The ground state's angular momentum in a quantum ring in a non-uniform field

The Hamiltonian H = (−i∇ − A)² acts on the continuum ring 1/3 < r < 1, with ψ = 0 at r = 1/3 and ψ = 0 at r = 1. The field is B = 6 + 8r², in the hole too, plus a line of 0.25 flux quanta at the centre, so A_φ = 0.25/r + 3r + 2r³. Which angular factor e^(imφ) has the lowest level E, and what is E?

Bounds are rounded outwards (lower ones down, upper ones up). Gaps come from the printed numbers.

The enclosed flux is Φ = 0.25 + 3r² + 2r⁴ quanta, and sector m has the potential (m − Φ)²/r². Since 197/324 ≤ Φ ≤ 5.25, any m < 0 or m > 6 has a higher potential everywhere than the nearer of those two, and can't be lowest. Put r = 1/3 + (2/3)x and call the radial function f(x). For f > 0 obeying the boundary conditions, a sector's lowest level lies within the range of Hf/f (Barta). When its numerator and denominator are expanded in x^j(1 − x)^(n − j), with n the larger degree, Hf/f is a weighted mean of the ratios of their coefficients. Numerical solutions suggest separating the sectors at 23.9.

m = 2: Hf = [−(26244 + 104976x + 104976x²)f″ − (52488 + 104976x)f′ + (203401 − 447392x − 316832x² + 388096x³ + 527872x⁴ + 446464x⁵ + 225280x⁶ + 65536x⁷ + 16384x⁸)f]/(11664 + 46656x + 46656x²).
  f = x(1 − x)(5 + 5x² − 17x³ + 13x⁴ − 3x⁵), f′ = 5 − 10x + 15x² − 88x³ + 150x⁴ − 96x⁵ + 21x⁶,
  Hf/f = (1279445 + 3116816x + 16648909x² − 7848361x³ − 19400403x⁴ + 18564117x⁵ − 5608512x⁶ − 418080x⁷ − 683520x⁸ + 718336x⁹ + 557056x¹⁰ − 102400x¹¹ + 16384x¹² − 49152x¹³)/(58320 + 233280x + 291600x² + 34992x³ − 408240x⁴ − 221616x⁵ + 466560x⁶ − 139968x⁷).
The ratios are 1279445/58320 ≈ 21.94, 19749601/991440 ≈ 19.92, 153847411/7639920 ≈ 20.14, 746920764/35318592 ≈ 21.15, 2418308677/109000080 ≈ 22.19, 5427323865/236324304 ≈ 22.97, 8660872458/369258912 ≈ 23.45, 9969589512/420323904 ≈ 23.72, 8303341995/348462000 ≈ 23.83, 4953380283/208027440 ≈ 23.81, 2058779835/87141744 ≈ 23.63, 564394716/24354432 ≈ 23.17, 91768707/4094064 ≈ 22.42, 6790635/314928 ≈ 21.56, all below 23.9.

m = 0: Hf = [−(26244 + 104976x + 104976x²)f″ − (52488 + 104976x)f′ + (38809 + 195424x + 491872x² + 719872x³ + 693760x⁴ + 446464x⁵ + 225280x⁶ + 65536x⁷ + 16384x⁸)f]/(11664 + 46656x + 46656x²).
  f = x(1 − x)(5 − 2x²), f′ = 5 − 10x − 6x² + 8x³,
  Hf/f = (1558733 + 5386112x + 5740974x² + 3208512x³ + 2485056x⁴ + 792576x⁵ − 261120x⁶ − 565248x⁷ − 368640x⁸ − 131072x⁹ − 32768x¹⁰)/(58320 + 233280x + 209952x² − 93312x³ − 93312x⁴).
The ratios are 1558733/58320 ≈ 26.73, 20973442/816480 ≈ 25.69, 124358967/4933872 ≈ 25.21, 430084296/16982784 ≈ 25.32, 965459250/36974880 ≈ 26.11, 1476027036/53327808 ≈ 27.68, 1561127742/51671520 ≈ 30.21, 1129290984/33219072 ≈ 34.00, 533739537/13541904 ≈ 39.41, 147714354/3149280 ≈ 46.90, 17813115/314928 ≈ 56.56, all above 23.9.

m = 1: Hf = [−(26244 + 104976x + 104976x²)f″ − (52488 + 104976x)f′ + (16129 − 125984x + 87520x² + 553984x³ + 610816x⁴ + 446464x⁵ + 225280x⁶ + 65536x⁷ + 16384x⁸)f]/(11664 + 46656x + 46656x²).
  f = x(1 − x)(25 − 9x² − 27x³ + 32x⁴ − 9x⁵), f′ = 25 − 50x − 27x² − 72x³ + 295x⁴ − 246x⁵ + 63x⁶,
  Hf/f = (7069201 + 26768560x + 35950087x² − 28387211x³ − 47262072x⁴ + 45930471x⁵ − 10888416x⁶ − 1932000x⁷ + 887808x⁸ + 2117120x⁹ + 1273856x¹⁰ − 372736x¹¹ − 65536x¹² − 147456x¹³)/(291600 + 1166400x + 1061424x² − 734832x³ − 1306368x⁴ + 128304x⁵ + 1073088x⁶ − 419904x⁷).
The ratios are 7069201/291600 ≈ 24.24, 118668173/4957200 ≈ 23.94, 908570485/37803024 ≈ 24.03, 4155580192/171320832 ≈ 24.26, 12589682518/514825632 ≈ 24.45, 26623410570/1083095712 ≈ 24.58, 40443632586/1641334752 ≈ 24.64, 44750412468/1815151680 ≈ 24.65, 36131848605/1466876304 ≈ 24.63, 21063723813/857455632 ≈ 24.57, 8637151905/353570832 ≈ 24.43, 2369964420/97837632 ≈ 24.22, 394893468/16376256 ≈ 24.11, 30941676/1259712 ≈ 24.56, all above 23.9.

m = 3: Hf = [−(26244 + 104976x + 104976x²)f″ − (52488 + 104976x)f′ + (600625 − 768800x − 721184x² + 222208x³ + 444928x⁴ + 446464x⁵ + 225280x⁶ + 65536x⁷ + 16384x⁸)f]/(11664 + 46656x + 46656x²).
  f = x(1 − x)(4 + 10x² − 24x³ + 17x⁴ − 4x⁵), f′ = 4 − 8x + 30x² − 136x³ + 205x⁴ − 126x⁵ + 28x⁶,
  Hf/f = (1667668 + 703936x + 25901306x² − 21634072x³ − 16451231x⁴ + 26419548x⁵ − 9167520x⁶ + 710784x⁷ − 1721856x⁸ + 1058816x⁹ + 634880x¹⁰ − 180224x¹¹ + 16384x¹² − 65536x¹³)/(46656 + 186624x + 303264x² + 186624x³ − 454896x⁴ − 373248x⁵ + 606528x⁶ − 186624x⁷).
The ratios are 1667668/46656 ≈ 35.74, 22383620/793152 ≈ 28.22, 164426642/6181920 ≈ 26.60, 786693118/29183328 ≈ 26.96, 2539028419/92507184 ≈ 27.45, 5673277755/206394480 ≈ 27.49, 8980522488/331584192 ≈ 27.08, 10229785488/387198144 ≈ 26.42, 8435087766/328388256 ≈ 25.69, 5003868150/199990944 ≈ 25.02, 2088041166/85217184 ≈ 24.50, 584082090/24144480 ≈ 24.19, 99274491/4094064 ≈ 24.25, 7892883/314928 ≈ 25.06, all above 23.9.

m = 4: Hf = [−(26244 + 104976x + 104976x²)f″ − (52488 + 104976x)f′ + (1207801 − 1090208x − 1125536x² + 56320x³ + 361984x⁴ + 446464x⁵ + 225280x⁶ + 65536x⁷ + 16384x⁸)f]/(11664 + 46656x + 46656x²).
  f = x(1 − x)(4 + x² − 2x³), f′ = 4 − 8x + 3x² − 12x³ + 10x⁴,
  Hf/f = (5513548 − 1841408x + 1639529x² + 1968270x³ + 2502816x⁴ + 4093248x⁵ + 1150464x⁶ − 15360x⁷ − 602112x⁸ − 385024x⁹ − 114688x¹⁰ − 32768x¹¹)/(46656 + 186624x + 198288x² + 23328x³ − 46656x⁴ − 93312x⁵).
The ratios are 5513548/46656 ≈ 118.17, 58807620/699840 ≈ 84.03, 286470589/4630608 ≈ 61.86, 843596091/17904240 ≈ 47.12, 1675773900/45069696 ≈ 37.18, 2375008452/77635584 ≈ 30.59, 2478297222/93335328 ≈ 26.55, 1931868954/78172128 ≈ 24.71, 1117014624/44556480 ≈ 25.07, 457695360/16376256 ≈ 27.95, 117815877/3464208 ≈ 34.01, 13876515/314928 ≈ 44.06, all above 23.9.

m = 5: Hf = [−(26244 + 104976x + 104976x²)f″ − (52488 + 104976x)f′ + (2024929 − 1411616x − 1529888x² − 109568x³ + 279040x⁴ + 446464x⁵ + 225280x⁶ + 65536x⁷ + 16384x⁸)f]/(11664 + 46656x + 46656x²).
  f = x(1 − x)(5 − 2x²), f′ = 5 − 10x − 6x² + 8x³,
  Hf/f = (11489333 − 2649088x − 8340066x² + 2275392x³ + 4454976x⁴ + 2451456x⁵ + 568320x⁶ − 565248x⁷ − 368640x⁸ − 131072x⁹ − 32768x¹⁰)/(58320 + 233280x + 209952x² − 93312x³ − 93312x⁴).
The ratios are 11489333/58320 ≈ 197.01, 112244242/816480 ≈ 137.47, 484838127/4933872 ≈ 98.27, 1218907656/16982784 ≈ 71.77, 1977097410/36974880 ≈ 53.47, 2171447676/53327808 ≈ 40.72, 1654459182/51671520 ≈ 32.02, 884113704/33219072 ≈ 26.61, 328598937/13541904 ≈ 24.27, 78955074/3149280 ≈ 25.07, 9152595/314928 ≈ 29.06, all above 23.9.

m = 6: Hf = [−(26244 + 104976x + 104976x²)f″ − (52488 + 104976x)f′ + (3052009 − 1733024x − 1934240x² − 275456x³ + 196096x⁴ + 446464x⁵ + 225280x⁶ + 65536x⁷ + 16384x⁸)f]/(11664 + 46656x + 46656x²).
  f = x(1 − x)(5 − 2x²), f′ = 5 − 10x − 6x² + 8x³,
  Hf/f = (16624733 − 4256128x − 12415986x² + 2088768x³ + 4848960x⁴ + 2783232x⁵ + 734208x⁶ − 565248x⁷ − 368640x⁸ − 131072x⁹ − 32768x¹⁰)/(58320 + 233280x + 209952x² − 93312x³ − 93312x⁴).
The ratios are 16624733/58320 ≈ 285.06, 161991202/816480 ≈ 198.40, 697391847/4933872 ≈ 141.35, 1744508232/16982784 ≈ 102.72, 2805501906/36974880 ≈ 75.88, 3033606492/53327808 ≈ 56.89, 2246294430/51671520 ≈ 43.47, 1142447976/33219072 ≈ 34.39, 394016481/13541904 ≈ 29.10, 86618322/3149280 ≈ 27.50, 9310059/314928 ≈ 29.56, all above 23.9.

So the ground state has m = 2. Polynomials fitted to flatten Hf/f about the numerical energies, checked exactly, for it and for m = 1, which lies about 1.46 higher:
degree | E ≥ | E ≤ | m = 1 level ≥ | ≤ | E's gap/splitting | seconds
4 | 20 | 41 | 20 | 48 | 14 | 0.008
6 | 20.7 | 26.1 | 23.2 | 26.0 | 3.7 | 0.02
8 | 22.71 | 23.39 | 24.43 | 24.55 | 0.47 | 0.02
11 | 23.016 | 23.046 | 24.4837 | 24.4893 | 0.021 | 0.03
15 | 23.03041 | 23.03074 | 24.486366 | 24.486416 | 2.3e-4 | 0.04
20 | 23.03057373 | 23.03057466 | 24.48639071 | 24.48639083 | 6.4e-7 | 0.07

The candidate sectors' lowest levels are about 30.955 (m = 0), 24.486 (m = 1), 23.031 (m = 2), 26.087 (m = 3), 32.980 (m = 4), 43.050 (m = 5) and 55.813 (m = 6). The commutator bound H ≥ B gives only 62/9.

The lowest sector as B is scaled, with the flux line fixed:
factor | m | lower | upper
0.3 | 1 | 21.9017 | 21.9018
0.55 | 1 | 22.0228 | 22.0229
0.85 | 2 | 22.9957 | 22.9958
1 | 2 | 23.0305 | 23.0306
1.1 | 2 | 23.2269 | 23.2270